NO¹⁴⁺ at a bond length of 0.1: a short moment bootstrap, with its complete proof

An electron moves around two fixed nuclei on the z axis: A, of charge 8, at z = −0.05, and B, of charge 7, at z = 0.05. Its distances are a from A and b from B. E is the ground-state energy. In atomic units, without the constant Coulomb energy between A and B,
  H = −∇²/2 + V, with V = −8/a − 7/b.
A large variational calculation gives a computed E, which guides the searches but is not used in the proofs. The task is to bound E from both sides without a basis set, by a proof that can be checked by hand.

Use the prolate spheroidal coordinates λ = 10(a + b) and μ = 10(a − b), and let p = λ² − μ², so that λ ≥ 1, −1 ≤ μ ≤ 1 and V = 20μ/p − 300λ/p. The lowest state is unique and has no nodes, so it is a function of λ and μ. With Δ = ∇²,
  |∇λ|² = 400(λ² − 1)/p, |∇μ|² = 400(1 − μ²)/p, ∇λ·∇μ = 0, Δλ = 800λ/p, Δμ = −800μ/p.

Let ψ be the lowest state, ⟨X⟩ the mean of X with weight |ψ|², and g = ∇ ln ψ. For any function f, ⟨f(H − E)⟩ = 0, which after integrating by parts reads
  ⟨f|g|²/2 + f(V − E) − Δf/4⟩ = 0.
For any vector field Y, integrating by parts gives
  ⟨Y·g + div Y/2⟩ = 0,
where div(h∇v) = ∇h·∇v + hΔv. Here Y and ∇f must stay bounded near the charges, have no jumps, and grow at most like a power, so that no boundary term is left. The bootstrap keeps a few of these identities, forgets that they come from a wave function, and allows any probability distribution of the configuration and of g that satisfies them. The bound is the lowest energy of any allowed distribution. An identity that this distribution already satisfies can't improve it alone. One that it violates may not either, if other distributions tie with it. To prove a bound, add the identities with multipliers, so that f and Y become sums. Completing the square in g gives
  ⟨f(V − E) − Δf/4 + div Y/2 − |Y|²/(2f)⟩ ≤ 0, provided that f ≥ 0.
So if the function in these brackets is nowhere negative with E₀ in place of E, then (E − E₀)⟨f⟩ ≥ 0, and E ≥ E₀. “Proved” means that this was verified rigorously for all configurations by Bernstein subdivision. Proved bounds are rounded outwards, the window comes from the printed bounds, and its percentage is rounded up. Limits are for ε → 0⁺, and a vanishing probability can still add to a mean that is large there. The distributions are rounded, so they meet even the kept identities only to within about 3% of their terms.

Each round scans a list of 18 simple identities for single additions, taking each f with its matching Y. It also looks for groups, by adding all the identities up to some degree and, if they gain, dropping the least useful in turn. It sets aside additions that gain too little, are numerically doubtful, or would bring more than 6 new identities or 12 in all. Of the rest it keeps the one with the largest estimate of ln(old gap/new gap)/(n + 1), even if another has a better bound. Here n is the number of identities added, and the gap is to the computed E. Any other additions shown are picked afterwards, and only if their bounds are worse and don't nearly tie. The tests on the distributions also come afterwards, and play no part in the choice.

Start with (1) and (2):
  (1) f = 1: ⟨|g|²⟩/2 + 20⟨μ/p⟩ − 300⟨λ/p⟩ − E = 0.
  (2) Y = ∇λ: ⟨∇λ·g⟩ + 400⟨λ/p⟩ = 0.
With f = 1 and Y = 0.8∇λ, E ≥ −128 is proved.
The allowed distribution with the lowest energy is about this one (computed), which no wave function has:
  probability 1 at λ = 1/ε + 1, μ = 0 (far away, in the midplane), with g = −0.8∇λ
  probability 1.6ε at λ = 1, μ = ε − 1 (at A), with g = −0.8∇λ

Round 1. Some of the candidate identities, tested on this distribution with E = −128:
  (3) Y = μ∇μ: ⟨μ∇μ·g⟩ + 200⟨1/p⟩ − 600⟨μ²/p⟩ = 0.
    Here the left side is 0 + 160 − 480 ≈ −320.
  (4) Y = ∇μ: ⟨∇μ·g⟩ − 400⟨μ/p⟩ = 0.
    Here the left side is 0 + 320 ≈ 320.
  (5) Y = μ∇λ: ⟨μ∇λ·g⟩ + 400⟨λμ/p⟩ = 0.
    Here the left side is 0 − 320 ≈ −320.
Adding identities to those kept so far would give (computed):
  (3): E ≥ −95
  (4): E ≥ −112
  (5): no gain (meaning under about 1% of what is left to gain)
Keep (3). With f = 1 and Y = 0.65∇λ − 0.19μ∇μ, E ≥ −94.6 is proved.
The allowed distribution with the lowest energy is about this one (computed), which no wave function has:
  probability 1 at λ = 2.03, μ = −0.6 (0.072 from A), with g = −0.65∇λ − 0.11∇μ

Round 2. Some of the candidate identities, tested on this distribution with E = −94.6:
  (4) as above.
    Here the left side is −7.5 + 63.8 ≈ 56.3.
  (6) f = μ: ⟨μ|g|²⟩/2 + 200⟨μ/p⟩ − 300⟨λμ/p⟩ + 20⟨μ²/p⟩ − E⟨μ⟩ = 0.
    Here the left side is −42.3 − 31.9 + 97.2 + 1.9 − 56.8 ≈ −31.9.
  (5) as above.
    Here the left side is 129 − 130 ≈ −1.
Adding identities to those kept so far would give (computed):
  (4): E ≥ −91.6
  (5) and (6): E ≥ −91.9
Keep (4). The optimum is near f = 1 and Y = 0.633∇λ + (0.0553 − 0.154μ)∇μ.
The search goes on, and adds identities in two more rounds. A short proof is then sought for each round in turn, from the last back, and this is the latest round that gives one. The best bound proved along the way, by Bernstein subdivision, is E ≥ −89.55, with f = 1 + 0.004λ² + 0.032μ² and Y = (0.5909 + 0.027λ + 0.018μ²)∇λ + (0.0546 − 0.122μ − 0.0025μ²)∇μ.

For a short proof, settle for E₀ = −92. Try larger and larger scales for the multipliers, rounding them to whole numbers one at a time and optimizing the rest again. The shortest proof found has f = 19 and Y = 12∇λ + (1 − 3μ)∇μ. Then
  Δf = 0
  div Y = −400(3 − 24λ + 2μ − 9μ²)/p
  |Y|² = 57600(λ² − 1)/p + 400(1 − 3μ)²(1 − μ²)/p
  U = f(V − E₀) − Δf/4 + div Y/2 = 4(437p − 5(30 + 45λ + μ − 90μ²))/p
No term of f is negative, so it remains to show that 2fU ≥ |Y|². Multiply by D = λ² − μ², which is positive:
  2DU = −1200 − 1800λ − 40μ + 3496λ² + 104μ²
  D|Y|² = −57200 − 2400μ + 57600λ² + 3200μ² + 2400μ³ − 3600μ⁴
  N = D(2fU − |Y|²) = 34400 − 34200λ + 1640μ + 8824λ² − 1224μ² − 2400μ³ + 3600μ⁴
N/(Df²) is lowest near λ = 2, μ = −0.44, so try simple squares, including some that are small there, along with factors that can't be negative in any configuration, and choose among them by linear programming:
  N = 8276(2 − λ)² + 600(1 + 2μ)²(1 − μ)² + 110(1 + 2μ)² + 548(λ − 1)² + 38 + 136μ² + 1200μ⁴
In the final forms, every term is a product of squares and of factors that are nonnegative in the allowed ranges, so N ≥ 0 everywhere, and E ≥ −92.

For an upper bound, try ψ = P exp(−S), with S = αλ and P a polynomial. With the parameters optimized (computed), a constant polynomial gives −88.82.
For one more term in it, 10 candidates are tried. The best, and a few of those that do clearly worse, would give:
  λ³: −88.83
  μ²: −88.99
  λ: −88.84
Keep μ².

Take S = 5λ/8 and P = 10 + μ². By the variational principle E ≤ ⟨WP² + |∇P|²/2⟩/⟨P²⟩, where ⟨X⟩ is now the mean of X with weight exp(−2S). Here
  W = V + ΔS/2 − |∇S|²/2 = 5(125 − 80λ + 32μ − 125λ²)/(8p)
  P² = 100 + 20μ² + μ⁴
  |∇P|²/2 = 800(μ² − μ⁴)/p
The volume element is proportional to λ² − μ², with μ from −1 to 1 and λ from 1 to ∞. Every integrand is then a polynomial times exp(−kλ), and the integrals Aₙ of λⁿ exp(−kλ) obey Aₙ = A₀ + nAₙ₋₁/k.
With the exact means, ⟨P²⟩ ≈ 106.344 and ⟨WP² + |∇P|²/2⟩ ≈ −9461.37, which proves E ≤ −88.96.

Together, −92 ≤ E ≤ −88.96, a window of 3.04. The continuum starts at 0, so the state is bound, and the window is at most 3.5% of its binding energy.